Barta's bound for the XXZ model on a tube of 3 stacked triangles

For 9 spins 1/2, H = Σ (−SᵢˣSⱼˣ − SᵢʸSⱼʸ + SᵢᶻSⱼᶻ) over 15 bonds: 1–2, 1–3, 1–4, 2–3, 2–5, 3–6, 4–5, 4–6, 4–7, 5–6, 5–8, 6–9, 7–8, 7–9, 8–9. Bound the lowest energy E with total Sᶻ = 1/2, and the step from E to the lowest energy with Sᶻ = 3/2.

Bounds are rounded outwards (lower ones down, upper ones up) unless marked “about”. Errors and the step's range come from the printed bounds.

Every exchange element is −1/2, though the graph has odd loops, so E ≥ min Hψ/ψ for any ψ > 0 on the 126 configurations with 4 spins down. If a counts antiparallel bonds, ψ = 1 has Hψ/ψ = 3.75 − a. As a is at most 12 and averages 15×2×4×5/(9×8) = 25/3, −8.25 ≤ E ≤ −4.583.

Take ψ = tᵃ with t = 1.27. Exchanging an antiparallel bond's spins adds −½t^(the change in a) to the diagonal energy. The worst configuration at each a:
a | configurations | down spins of the worst | Hψ/ψ
12 | 3 | {1,5,6,7} | −2.25 − ½(4t⁻¹ + 4t⁻² + 2t⁻⁴ + 2t⁻⁵) ≥ −5.752
11 | 12 | {1,3,5,7} | −1.75 − ½(t + 1 + t⁻¹ + 4t⁻² + 2t⁻³ + t⁻⁴ + t⁻⁵) ≥ −5.351
10 | 12 | {3,4,5,7} | −1.25 − ½(t² + t + 2 + 2t⁻¹ + 3t⁻² + t⁻³) ≥ −5.653
9 | 30 | {2,3,4,7} | −0.75 − ½(2t² + 2t + 2 + 2t⁻² + t⁻³) ≥ −5.497
8 | 33 | {2,4,5,7} | −0.25 − ½(4t² + 2t + 2) ≥ −5.746
7 | 18 | {1,4,5,6} | 0.25 − ½(t⁵ + 2t³ + 2t + 2) ≥ −5.721
6 | 12 | {1,2,3,7} | 0.75 − ½(2t⁵ + t³ + 2 + t⁻¹) ≥ −4.972
5 | 6 | {1,2,3,4} | 1.25 − ½(2t³ + t + 2) ≥ −2.434
So E ≥ −5.752. Raising t worsens the row a = 8, and lowering it a = 12. Numerically, those values of a hold 14% and 14% of the true state's weight.

For comparison, H is half the sum of the stars of 3 and 4 bonds around every site, with the minima −(3 + 2)/4 and −(4 + 2)/4, so E ≥ ½(−6×1.25 − 3×1.5) = −6.

The eigenvector certifies −5.39777 ≤ E ≤ −5.39776. Barta's and Rayleigh's bounds, each optimized, with parameters counted after symmetry and errors relative to that upper end:
  tᵃ (1 parameter): −5.749 (6.5%) and −5.336 (1.1%)
  a factor per bond and site (4 parameters): −5.604 (3.8%) and −5.385 (0.24%)
  + pairs at distance 2 (5 parameters): −5.595 (3.7%) and −5.386 (0.22%)
  + all pairs (5 parameters): −5.595 (3.7%) and −5.386 (0.22%)
Rayleigh's best t is about 1.321, and at its unrounded value Barta's bound is about −6.4.

With 3 spins down, such functions give [−4.702, −4.463]. So by them alone the step lies between −4.702 + 5.386 = 0.684 and −4.463 + 5.595 = 1.132. That sector's eigenvector certifies [−4.46589, −4.46588], and the two eigenvectors narrow the difference to [0.93187, 0.93189].